Ground-state bootstrap of a triangle of quartic oscillators with a tail

On the whole of ℝ⁴, with ħ = 1, H = ½(p_x² + p_y² + p_z² + p_w²) + V and
  V = (x² + y² + z² + w²) + 0.1(x⁴ + y⁴ + z⁴ + w⁴) + 0.5[(x² − z²)² + (y² − z²)²] + 0.5[(x − y)² + (z − w)²] + x².
Bound the ground energy E₀ on both sides.

Bounds, including derived ones, are rounded outwards (lower ones down, upper ones up). Widths, growth factors and percentages come from the printed numbers, and keep two significant digits.

Expanded, V = 0.6x⁴ − x²z² + 0.6y⁴ − y²z² + 1.1z⁴ + 0.1w⁴ + 2.5x² − xy + 1.5y² + 1.5z² − zw + 1.5w². The ground state is invariant under (z, w) → (−z, −w) and (x, y) → (−x, −y). The partial derivatives of V are
  V_x = 2.4x³ − 2xz² + 5x − y
  V_y = 2.4y³ − 2yz² − x + 3y
  V_z = −2x²z − 2y²z + 4.4z³ + 3z − w
  V_w = 0.4w³ − z + 3w
Stationarity, ⟨[H, O]⟩ = 0, gives
  O = xp_x: ⟨p_x²⟩ = 2.4⟨x⁴⟩ − 2⟨x²z²⟩ + 5⟨x²⟩ − ⟨xy⟩
  O = yp_y: ⟨p_y²⟩ = 2.4⟨y⁴⟩ − 2⟨y²z²⟩ − ⟨xy⟩ + 3⟨y²⟩
  O = zp_z: ⟨p_z²⟩ = −2⟨x²z²⟩ − 2⟨y²z²⟩ + 4.4⟨z⁴⟩ + 3⟨z²⟩ − ⟨zw⟩
  O = wp_w: ⟨p_w²⟩ = 0.4⟨w⁴⟩ − ⟨zw⟩ + 3⟨w²⟩
  O = xp_y − yp_x: −2.4⟨x³y⟩ + 2.4⟨xy³⟩ − ⟨x²⟩ − 2⟨xy⟩ + ⟨y²⟩ = 0
  O = zp_w − wp_z: 2⟨x²zw⟩ + 2⟨y²zw⟩ − 4.4⟨z³w⟩ + 0.4⟨zw³⟩ − ⟨z²⟩ + ⟨w²⟩ = 0
So E₀ = ⟨ε⟩, with ε = 1.8x⁴ − 3x²z² + 1.8y⁴ − 3y²z² + 3.3z⁴ + 0.3w⁴ + 5x² − 2xy + 3y² + 3z² − 2zw + 3w².

Every state has ⟨O†O⟩ ≥ 0, and the ground state also has ⟨O†[H, O]⟩ ≥ 0, as O cannot lower its energy. For O = ∂_x + W, with a polynomial W, these are ⟨P⟩ ≥ 0 and ⟨N⟩ ≥ 0, where
  P = xV_x + W² − W_x, N = ½V_xx − 2WV_x + 0.5|∇W|², and likewise in the other variables.

From below:
  O = ∂_x + 2.2x − 0.3y: P₁ = 2.4x⁴ − 2x²z² + 9.84x² − 2.32xy + 0.09y² − 2.2
  O = ∂_y − 0.3x + 1.7y: P₂ = 2.4y⁴ − 2y²z² + 0.09x² − 2.02xy + 5.89y² − 1.7
  O = ∂_z + 1.8z − 0.3w: P₃ = −2x²z² − 2y²z² + 4.4z⁴ + 6.24z² − 2.08zw + 0.09w² − 1.8
  O = ∂_w − 0.3z + 1.7w: P₄ = 0.4w⁴ + 0.09z² − 2.02zw + 5.89w² − 1.7
  ε − 0.5P₁ − 0.5P₂ − 0.5P₃ − 0.5P₄ = 0.6x⁴ − x²z² + 0.6y⁴ − y²z² + 1.1z⁴ + 0.1w⁴ + 0.035x² + 0.17xy + 0.01y² − 0.165z² + 0.05zw + 0.01w² + 3.7
This equals 3.61 + vᵀGv, where the positive pivots of G's Gaussian elimination show that it is a sum of squares:
  v = (w², zw, z², y², xy, x², 1), G = [0.1, 0, −0.04, 0, 0, 0, 0.005; 0, 0.08, 0, 0, 0, 0, 0.025; −0.04, 0, 1.1, −0.5, 0, −0.5, −0.0825; 0, 0, −0.5, 0.6, 0, −0.09, 0.005; 0, 0, 0, 0, 0.18, 0, 0.085; 0, 0, −0.5, −0.09, 0, 0.6, 0.0175; 0.005, 0.025, −0.0825, 0.005, 0.085, 0.0175, 0.09], pivots ≈ 0.10, 0.080, 1.1, 0.37, 0.18, 0.091, 0.0082
Hence E₀ ≥ 3.61.

From above:
  O = ∂_x + 2.5x + 0.1y: N₅ = −12x⁴ − 0.48x³y + 10x²z² + 0.4xyz² − 21.4x² + 4xy + 0.2y² − z² + 5.63
  O = ∂_y + 0.1x + 2.2y: N₆ = −0.48xy³ + 0.4xyz² − 10.56y⁴ + 8.8y²z² + 0.2x² + 3.8xy − 9.6y² − z² + 3.925
  O = ∂_z + 2.7z: N₇ = 10.8x²z² + 10.8y²z² − 23.76z⁴ − x² − y² − 9.6z² + 5.4zw + 5.145
  O = ∂_w + 1.8w: N₈ = −1.44w⁴ + 3.6zw − 10.2w² + 3.12
  −ε − 0.24N₅ − 0.28N₆ − 0.22N₇ − 0.3N₈ = 1.08x⁴ + 0.1152x³y − 1.776x²z² + 0.1344xy³ − 0.208xyz² + 1.1568y⁴ − 1.84y²z² + 1.9272z⁴ + 0.132w⁴ + 0.3x² − 0.024xy − 0.14y² − 0.368z² − 0.268zw + 0.06w² − 4.5181
This equals −4.65 + vᵀGv:
  v = (w², zw, z², y², xy, x², 1), G = [0.132, 0, −0.18, 0, 0, 0, 0.03; 0, 0.36, 0, 0, 0, 0, −0.134; −0.18, 0, 1.9272, −0.92, −0.104, −0.888, −0.184; 0, 0, −0.92, 1.1568, 0.0672, −0.04, −0.07; 0, 0, −0.104, 0.0672, 0.08, 0.0576, −0.012; 0, 0, −0.888, −0.04, 0.0576, 1.08, 0.15; 0.03, −0.134, −0.184, −0.07, −0.012, 0.15, 0.1319], pivots ≈ 0.13, 0.36, 1.7, 0.65, 0.073, 0.19, 0.015
Hence E₀ ≤ 4.65.

Give weight 1 to x, y, z and w and weight 2 to each momentum. Both conditions, for all O up to a total weight, and stationarity, for products of two such O, form a semidefinite program in the moments. Its least and greatest ⟨H⟩ bound E₀, and its duals are checked exactly. The width between the bounds is relative to the zero-point energy, E₀ − min V ≈ 3.99.

constraints | free moments | lower | upper | width | seconds
⟨V⟩ with position moments only | 25 | 0 | none | — | 0.02
weight 2, without ⟨O†[H, O]⟩ ≥ 0 | 23 | 3.70 | none | — | 0.04
weight 2 (19 operators) | 23 | 3.70 | 4.51 | 0.20 | 0.06
weight 3 (55 operators) | 79 | 3.9909 | 4.010 | 0.0048 | 0.6
weight 4 (140 operators) | 209 | 3.9922601 | 3.99242 | 4.0×10⁻⁵ | 11

Trial states give E₀ ≤ 4.022 (Hartree product) and E₀ ≤ 3.9922698 (15 oscillator states a variable). The bootstrap's upper bound passes the first at weight 3.

With constraints left out at weight 3, each bound's distance from the opposite end of the best interval, [3.9922601, 3.9922698], grows by the factor in brackets:

restriction | lower | upper
no O above weight 2 mixes three variables | 3.9909 (×1.0) | 4.010 (×1.0)
⟨O†[H, O]⟩ ≥ 0 only to weight 2, stationarity kept | 3.70 (×210) | 4.51 (×29)
⟨O†O⟩ only to weight 2 | 3.70 (×210) | 4.51 (×29)
no O of weight 3 acts on y | 3.905 (×64) | 4.13 (×7.8)
no O of weight 3 acts on z | 3.85 (×100) | 4.22 (×13)

The same constraints bound other means. The further columns are uncertified.

mean of | certified at weight 3 | a loose optimum at weight 2, without ⟨O†[H, O]⟩ ≥ 0 | Hartree product state
x² | [0.2067, 0.2089] | 0.23 | 0.20
y² | [0.2453, 0.2502] | 0.29 | 0.24
z² | [0.2272, 0.2350] | 0.29 | 0.23
w² | [0.28050, 0.28142] | 0.29 | 0.27
xy | [0.0216, 0.0243] | 0.033 | 0 within 10⁻⁴
zw | [0.0309, 0.0334] | 0.047 | 0 within 10⁻⁴
y²w² | [0.0688, 0.0727] | 0.086 | 0.067
x⁴ | [0.1247, 0.1310] | 0.053 | 0.12
p_x² | [1.2166, 1.2225] | 1.11 | 1.22

O = 0.5z + w + 0.02x²z + 0.02xyz has zero mean, ⟨O[H, O]⟩ ≤ 0.6275 and ⟨O²⟩ ≥ 0.3697, so E₁ − E₀ ≤ 1.698 (diagonalization gives 1.681). The variance of z is at least 0.227, so the dipole sum rule makes its polarizability at least 4 × 0.227² ≥ 0.206. A Gaussian with variances 0.2, 0.24, 0.22 and 0.27 gives E₀ ≤ 4.0325, above the best upper bound by 1.0% of the zero-point energy.